A quantum dot of 17 unit cubes in three layers

Layer 1:
· · · · ·
· · A B ·
· · C · ·
· · · · ·

Layer 2:
· · D · ·
· E F G H
I J K L ·
M · · · ·

Layer 3:
· · · · ·
· · · N ·
· · O P ·
· · · Q ·

Layers are stacked along z, with x to the right and y up the page. Bound the lowest eigenvalue λ of the continuum −∇² in the union of A to Q, with ψ = 0 on its surface. How much does λ rise when one cube is removed?

Bounds, including those on each rise, are rounded outwards (lower ones down, upper ones up). Gaps and rises come from the printed bounds.

Enlarging the dot lowers λ, so the enclosing 5×4×3 box gives λ ≥ π²(1/25 + 1/16 + 1/9) ≥ 2.108. The ball of the same volume 17, with a radius just under 1.5951, lies lower too (Faber–Krahn), so λ ≥ π²/1.5951² ≥ 3.879. Along a wall-to-wall chord of length ℓ, the kinetic energy is at least π²/ℓ² per unit probability. Summed over the axis-parallel chords through a point, 1/ℓ² is 1/16 + 1/9 + 1/9 = 41/144 in K; 1/16 + 1/9 + 1/4 = 61/144 in F and G; 1/16 + 1/4 + 1/4 = 9/16 in L; 1/9 + 1/4 + 1/4 = 11/18 in P; 1/4 + 1/4 + 1/4 = 3/4 in A; 1/9 + 1/9 + 1 = 11/9 in N; and no less in B, C, D, E, H, I, J, M, O and Q. So λ ≥ 41π²/144 ≥ 2.810.

A plane section, which costs at least its own lowest level (certified separately), can replace two of the chords. Each cube then pays for its section and for the chord normal to it.

normal | sections and their lower bounds | a cheapest cube | λ ≥
x | ACDFKO 4.47; BGLNPQ 4.48; EJ, IM 12.33; H 19.73 | F: 4.47 + π²/16 | 5.08
y | ABEFGHN 4.14; CIJKLOP 4.30; D, M, Q 19.73 | F: 4.14 + π²/9 | 5.23
z | DEFGHIJKLM 3.15; NOPQ 8.10; ABC 9.58 | G: 3.15 + π²/9 | 4.24

The inscribed 3×2×1 box EFGJKL gives λ ≤ 49π²/36 ≤ 13.44. A better trial state mixes the normalized ground states of four boxes, each extended by zero: u₁ on EFGJKL (3×2×1, level 13.44), u₂ on ABFG (2×1×2, level 14.81), u₃ on ACFK (1×2×2, level 14.81) and u₄ on KLOP (2×1×2, level 14.81). Where they overlap, (∫uᵢuⱼ, ∫∇uᵢ·∇uⱼ) is (0.291, 1.77) for u₁u₂ and u₁u₄; (0.429, 2.60) for u₁u₃; (0.360, 2.67) for u₂u₃; (0.114, 0.283) for u₃u₄. These are rounded to the safe side, and ψ = 10u₁ + 5u₂ + 7u₃ + 5u₄ has ∫ψ² ≥ 350.44 and ∫|∇ψ|² ≤ 3734.9, so λ ≤ 10.66.

Hersch's method gives each shared face its own number p, and adds p∫ψ² over that face to the energy on one side and −p∫ψ² on the other, which changes nothing in total. Each cube then separates into intervals with these Robin coefficients at their ends (∞ at walls), and λ is at least the lowest cube's level. The table gives each interval's two coefficients and its ground state, with rounded constants and coordinates measured within the cube, and adds up the exact levels, each rounded down.

cube | x ends: ground state | y | z | level ≥
A | (∞, 1.2): sin(2.09x) | (1, ∞): sin(2.03(1−y)) | (∞, −1.4): sinh(1.14z) | 4.37 + 4.11 − 1.31 = 7.17
B | (−1.2, ∞): sinh(0.790(1−x)) | (∞, ∞): sin(πy) | (∞, −1.6): sinh(1.43z) | −0.63 + 9.86 − 2.04 = 7.19
C | (∞, ∞): sin(πx) | (∞, −1): y | (∞, −1.7): sinh(1.55z) | 9.86 − 2.42 = 7.44
D | (∞, ∞): sin(πx) | (−3.5, ∞): sinh(3.49(1−y)) | (∞, ∞): sin(πz) | 9.86 − 12.21 + 9.86 = 7.51
E | (∞, −2.2): sinh(2.14x) | (−0.1, ∞): sin(1.50(1−y)) | (∞, ∞): sin(πz) | −4.58 + 2.26 + 9.86 = 7.54
F | (2.2, 0.1): sin(1.17x + 0.49) | (−0.2, 3.5): sin(1.09(1−y) + 0.30) | (1.4, ∞): sin(2.15(1−z)) | 1.36 + 1.18 + 4.61 = 7.15
G | (−0.1, 3.5): sin(1.16(1−x) + 0.32) | (0.4, ∞): sin(1.79(1−y)) | (1.6, 1.8): cos(1.62z − 0.78) | 1.35 + 3.20 + 2.61 = 7.16
H | (−3.5, ∞): sinh(3.49(1−x)) | (∞, ∞): sin(πy) | (∞, ∞): sin(πz) | −12.21 + 9.86 + 9.86 = 7.51
I | (∞, −3): sinh(2.98x) | (3.5, ∞): sin(2.52(1−y)) | (∞, ∞): sin(πz) | −8.91 + 6.34 + 9.86 = 7.29
J | (3, −2.3): sinh(2.29x + 1.0) | (∞, 0.1): sin(1.63y) | (∞, ∞): sin(πz) | −5.27 + 2.66 + 9.86 = 7.25
K | (2.3, 0.3): sin(1.29x + 0.51) | (∞, 0.2): sin(1.69y) | (1.7, 1.8): cos(1.64z − 0.80) | 1.66 + 2.85 + 2.67 = 7.18
L | (−0.3, ∞): sin(1.35(1−x)) | (∞, −0.4): sin(1.26y) | (∞, 0.8): sin(1.96z) | 1.82 + 1.59 + 3.83 = 7.24
M | (∞, ∞): sin(πx) | (∞, −3.5): sinh(3.49y) | (∞, ∞): sin(πz) | 9.86 − 12.21 + 9.86 = 7.51
N | (∞, ∞): sin(πx) | (−0.9, ∞): sin(0.542(1−y)) | (−1.8, ∞): sinh(1.68(1−z)) | 9.86 + 0.29 − 2.82 = 7.33
O | (∞, −0.9): sin(0.542x) | (∞, ∞): sin(πy) | (−1.8, ∞): sinh(1.68(1−z)) | 0.29 + 9.86 − 2.82 = 7.33
P | (0.9, ∞): sin(1.99(1−x)) | (3.5, 0.9): sin(1.64y + 0.44) | (−0.8, ∞): sin(0.759(1−z)) | 3.97 + 2.67 + 0.57 = 7.21
Q | (∞, ∞): sin(πx) | (∞, −3.5): sinh(3.49y) | (∞, ∞): sin(πz) | 9.86 − 12.21 + 9.86 = 7.51

Hence λ ≥ 7.15, set by F, which beats the planes' 5.23. Subdividing tightens this. Each row below uses the optimal p on its grid for the lower bound, and Rayleigh–Ritz with piecewise triquadratic functions for the upper one. Graded parts grow as 1:3:5 from both ends.

parts per side | numbers p | functions | lower | upper | gap/upper | time
1 | 22 | 45 | 7.22 | 8.80 | 18% | 10 ms
2 equal | 292 | 675 | 7.58 | 8.55 | 11% | 60 ms
4 equal | 2800 | 6951 | 7.96 | 8.45 | 5.8% | 0.7 s
4 graded | 2800 | 6951 | 8.08 | 8.42 | 4.0% | 0.7 s
6 graded | 9972 | 25355 | 8.22 | 8.40 | 2.1% | 5.8 s

Removing a cube can only raise λ. The same method encloses the new level, here for seven of the cubes, favouring the well-occupied ones, beside the (uncertified) probability that each held before. Rises are measured from [8.22, 8.40].

removed | probability | lower | upper | rise
B | 2.3% | 8.72 | 9.05 | 3.8% to 11%
F, which cuts off D | 24% | 11.04 | 11.36 | 31% to 39%
G, which cuts off H | 17% | 10.27 | 10.64 | 22% to 30%
K | 23% | 11.13 | 11.54 | 32% to 41%
L | 12% | 9.93 | 10.26 | 18% to 25%
N | 1.9% | 8.56 | 8.87 | 1.9% to 8.0%
P, which cuts off Q | 4.5% | 8.70 | 9.02 | 3.5% to 9.8%